Choosing moments to bound the energy of a Möbius ladder with 6 rungs in the Hubbard model

The 12 sites have one orbital each, and the 18 bonds are 1–2–…–12, 1–7, 1–12, 2–8, 3–9, 4–10, 5–11 and 6–12. The Hamiltonian is H = −t Σ hᵢⱼ + U Σ nᵢ↑nᵢ↓, where hᵢⱼ = Σσ (c†ᵢσ cⱼσ + h.c.) hops along a bond. Here t = −1 and U = 8, so energies are in units of |t|.

E₀ is the lowest energy of this finite lattice model with 10 electrons. Which of eight families of constraints raise a lower bound on it most?

Bounds are rounded outwards (lower ones down, upper ones up). Unless stated otherwise, gaps and percentages come from the printed numbers.

The one-electron levels are −2.732 (twice), −1 (three times), 0 (twice), 0.732 (twice), 2 (twice) and 3, so 10 free electrons close a shell below a gap of 1.000, at a total of −16.93. With the interaction, the best determinant found, with Sᶻ = 1, gives E₀ ≤ −6.249, and a Lanczos vector of spin 0 over 627,264 determinants gives E₀ ≤ −8.477. Their difference, 2.228, serves as the correlation energy.

A ground state makes the matrix ⟨A†B⟩ positive semidefinite for A, B in any list of operators, and has ⟨A†(Σnᵢ − 10)⟩ = 0, so the least ⟨H⟩ under these conditions is a lower bound. The first list has 1, cᵢσ, nᵢ, nᵢ↑nᵢ↓, cᵢ↑cᵢ↓, the spins Sᵢ and their adjoints. Averaging over spin rotations and the 24 permutations of the sites that preserve H leaves 38 unknown moments, and the bound is −16.929, which up to rounding is no better than dropping the interaction. No state has the optimal moments found. They make site 1 empty, single and double with probabilities p₀ = 0.167, p₁ = 0.833 and p₂ = 0.000, for which Cauchy–Schwarz limits √(⟨h₁₂⟩² + ⟨h₁₇⟩² + ⟨h₁,₁₂⟩²) to √(8p₁)(√p₀ + √p₂) = 1.05, yet they have √(0.911² + 1.000² + 0.911²) = 1.63.

At site 1 the equations of motion are
  [c₁↑, H] = c₂↑ + c₇↑ + c₁₂↑ + 8n₁↓c₁↑,
  [n₁↓c₁↑, H] = 8n₁↓c₁↑ + (n₁↓c₂↑ − S⁻₁c₂↓ + c†₂↓c₁↑c₁↓) + (n₁↓c₇↑ − S⁻₁c₇↓ + c†₇↓c₁↑c₁↓) + (n₁↓c₁₂↑ − S⁻₁c₁₂↓ + c†₁₂↓c₁↑c₁↓).
They suggest some of these eight candidates, each taken together with adjoints, spin-rotated images and i ↔ j:
- Hubbard operators: nᵢ↓cᵢ↑ on the 12 sites
- bond hops: c†ᵢσ cⱼσ′ on the 18 bonds
- spin-dressed electrons: Sᶻᵢcⱼ↑ + S⁻ᵢcⱼ↓ on the 18 bonds
- charge-dressed electrons: nᵢcⱼ↑ on the 18 bonds
- electron triples: cᵢ↑cᵢ↓cⱼ↑ on the 18 bonds
- exchange operators: Sᵢ·Sⱼ on the 18 bonds
- distant spin dressings: Sᶻᵢcₖ↑ + S⁻ᵢcₖ↓ on the 24 pairs i, k two bonds apart
- three-site density matrices: ρ ⪰ 0 on the 36 connected triples

Each round tries every candidate left. The table gives the share of the remaining gap that it closes, and the best is kept. A row ends when its family is kept. Nothing tried in round 5 reaches 2%, so we stop there. Figures for sets whose bounds aren't printed use unrounded values.

candidate | round 1 | round 2 | round 3 | round 4 | round 5
Hubbard operators | 67%
bond hops | 35% | 0% | 0% | 0% | <0.1%
spin-dressed electrons | 0% | 51%
charge-dressed electrons | 17% | 11% | 6% | 9%
electron triples | 0% | 0% | 0% | 0% | 1%
exchange operators | 0% | 0% | 0% | 0% | 0%
distant spin dressings | 0% | 34% | 23%
three-site density matrices | 48% | 20% | 4% | 2% | 1%

round | added | moments | largest block | seconds for the kept set | E₀ ≥ | gap/correlation energy
1 | Hubbard operators | 50 | 6 | 0.05 | −11.281 | 126%
2 | spin-dressed electrons | 113 | 15 | 0.1 | −9.857 | 62%
3 | distant spin dressings | 263 | 27 | 0.5 | −9.544 | 48%
4 | charge-dressed electrons | 413 | 36 | 1.2 | −9.451 | 44%

The spin-dressed electrons work together with the Hubbard operators: they raise the bound by under 0.001 in round 1, but by 1.424 in round 2. Once the Hubbard operators are in, the gain from three-site density matrices falls from 4.082 to 0.565. Leaving one family out of the final set multiplies its gap by 5.2 (Hubbard operators), 1.73 (spin-dressed electrons), 1.33 (distant spin dressings) and 1.10 (charge-dressed electrons).

Here are some uncertified moments of the optima found, beside the symmetry-averaged trial state's. Spin correlations are left out where the energy needn't fix them yet.

moment | round 1 | round 2 | round 4 | trial state
⟨n₁↑n₁↓⟩ | 0.020 | 0.028 | 0.029 | 0.033
⟨h₁₂⟩ | −0.753 | −0.706 | −0.711 | −0.642
⟨h₁₇⟩ | −0.692 | −0.675 | −0.616 | −0.660
⟨S₁·S₂⟩ | – | −0.233 | −0.202 | −0.161
⟨S₁·S₇⟩ | – | −0.236 | −0.156 | −0.213

The mean occupations per one-electron orbital, each rounded on its own, are:

level | round 1 | round 2 | round 4 | trial state
−2.732 | 1.795 | 1.755 | 1.684 | 1.692
−1.000 | 1.329 | 1.443 | 1.482 | 1.489
0.000 | 0.797 | 0.555 | 0.592 | 0.410
0.732 | 0.414 | 0.324 | 0.292 | 0.312
2.000 | 0.000 | 0.142 | 0.131 | 0.256
3.000 | 0.000 | 0.119 | 0.158 | 0.191

With the multipliers checked in interval arithmetic, the families kept give −9.451 ≤ E₀ ≤ −8.477. For other values of U, here is the bracket with the first list and Hubbard operators, and the share of it that one more family closes.

U | −8 | −2 | 1 | 2 | 4 | 16
E₀ ≤ | −44.958 | −21.806 | −15.007 | −13.396 | −10.998 | −6.741
E₀ ≥ | −46.618 | −22.490 | −15.213 | −14.076 | −12.693 | −10.136
bond hops | 0% | 0% | 0% | 0% | 0% | 0%
spin-dressed electrons | 10% | 16% | 42% | 46% | 49% | 53%
charge-dressed electrons | 22% | 19% | 14% | 13% | 12% | 18%
electron triples | 0% | 0% | 0% | 0% | 0% | 0%
exchange operators | 0% | 0% | 0% | 0% | 0% | 0%
distant spin dressings | 6% | 22% | 41% | 40% | 37% | 33%
three-site density matrices | 3% | 0% | 1% | 4% | 9% | 38%